Temple's inequality for hard-core bosons on an open chain of four sites

The bonds ⟨ij⟩ are 1–2, 2–3, 3–4. N bosons, at most one to a site, have H = Σ [V nᵢnⱼ − t(bᵢ†bⱼ + bⱼ†bᵢ)]. Enclose the lowest eigenvalue E₀ for
  (a) N = 2; t = 3; V = 6 on 2–3 and −2 elsewhere
  (b) N = 2; t = 2; V = −1

Bounds on energies and overlaps are rounded outwards (lower ones down, upper ones up). Percentages come from the rounded numbers as printed.

(a) No off-diagonal element is positive, so by Perron–Frobenius some ground state is nonnegative and has every symmetry. Up to the site permutation (1 4)(2 3), the amplitudes (with their weights) are ψ₁ on 1100 (2), ψ₂ on 1010 (2), ψ₃ on 1001 (1), ψ₄ on 0110 (1). The weight w counts the configurations that share an amplitude. H is symmetric for the squared norm Σ wψ², and ⟨H⟩ = Σ wψ(Hψ)/Σ wψ². On the amplitudes, H acts as
  (Hψ)₁ = −2ψ₁ − 3ψ₂
  (Hψ)₂ = −3ψ₁ − 3ψ₃ − 3ψ₄
  (Hψ)₃ = −6ψ₂
  (Hψ)₄ = −6ψ₂ + 6ψ₄

Delete row and column 2. What is left maps (1, 1, 1) to (−2, 0, 6), so none of its levels is below the smallest entry-by-entry ratio of the second vector to the first (Barta). By interlacing, the second level of these equations is at least β = −2. Then ⟨(H − E₀)(H − β)⟩ ≥ 0 gives E₀ ≥ ⟨H⟩ − σ²/(β − ⟨H⟩), for a state of variance σ² with ⟨H⟩ < β (Temple), while E₀ ≤ ⟨H⟩.

ψ = (3, 4, 4, 2) has Hψ = (−18, −27, −24, −12), and
  ⟨ψ|ψ⟩ = 18 + 32 + 16 + 4 = 70
  ⟨ψ|Hψ⟩ = −108 − 216 − 96 − 24 = −444
  ⟨Hψ|Hψ⟩ = 648 + 1458 + 576 + 144 = 2826
So ⟨H⟩ = −444/70 = −222/35 ≤ −6.3428 and σ² = 2826/70 − (444/70)² ≈ 0.1396. In terms of the three sums, Temple's bound is (β⟨ψ|Hψ⟩ − ⟨Hψ|Hψ⟩)/(β⟨ψ|ψ⟩ − ⟨ψ|Hψ⟩), so E₀ ≥ [−2·(−444) − 2826]/[−2·70 + 444] = −51/8 = −6.375.

ψ = (11, 16, 15, 8) has Hψ = (−70, −102, −96, −48), and
  ⟨ψ|ψ⟩ = 242 + 512 + 225 + 64 = 1043
  ⟨ψ|Hψ⟩ = −1540 − 3264 − 1440 − 384 = −6628
  ⟨Hψ|Hψ⟩ = 9800 + 20808 + 9216 + 2304 = 42128
So ⟨H⟩ = −6628/1043 ≤ −6.3547 and σ² = 42128/1043 − (6628/1043)² ≈ 0.0084. Then E₀ ≥ [−2·(−6628) − 42128]/[−2·1043 + 6628] = −4812/757 ≥ −6.3567. This state's squared overlap with the ground state is at least (β − ⟨H⟩)/(β − E₀) (Eckart), and so by the lower bound at least 0.999.

Hence −6.3567 ≤ E₀ ≤ −6.3547, a gap of 0.046% of the trial energy's depth below the best unsymmetrized configuration (at −2). Numerically (uncertified) E₀ ≈ −6.35544, so the lower bound has 63% of the slack.

(b) Now
  (Hψ)₁ = −ψ₁ − 2ψ₂
  (Hψ)₂ = −2ψ₁ − 2ψ₃ − 2ψ₄
  (Hψ)₃ = −4ψ₂
  (Hψ)₄ = −4ψ₂ − ψ₄

Delete row and column 2. What is left maps (1, 1, 1) to (−1, 0, −1), so β = −1.

ψ = (2, 4, 3, 4) has Hψ = (−10, −18, −16, −20), and
  ⟨ψ|ψ⟩ = 8 + 32 + 9 + 16 = 65
  ⟨ψ|Hψ⟩ = −40 − 144 − 48 − 80 = −312
  ⟨Hψ|Hψ⟩ = 200 + 648 + 256 + 400 = 1504
So ⟨H⟩ = −312/65 = −24/5 = −4.8 and σ² = 1504/65 − (312/65)² ≈ 0.0985. Then E₀ ≥ [312 − 1504]/[−65 + 312] = −1192/247 ≥ −4.8260.

ψ = (7, 13, 11, 14) has Hψ = (−33, −64, −52, −66), and
  ⟨ψ|ψ⟩ = 98 + 338 + 121 + 196 = 753
  ⟨ψ|Hψ⟩ = −462 − 1664 − 572 − 924 = −3622
  ⟨Hψ|Hψ⟩ = 2178 + 8192 + 2704 + 4356 = 17430
So ⟨H⟩ = −3622/753 ≤ −4.8100 and σ² = 17430/753 − (3622/753)² ≈ 0.0104. Then E₀ ≥ [3622 − 17430]/[−753 + 3622] ≥ −4.8129. This state's squared overlap with the ground state is at least 0.999.

Hence −4.8129 ≤ E₀ ≤ −4.8100, a gap of 0.076% of the trial energy's depth below the best unsymmetrized configuration (at −1). Numerically E₀ ≈ −4.81129, so the lower bound has 56% of the slack.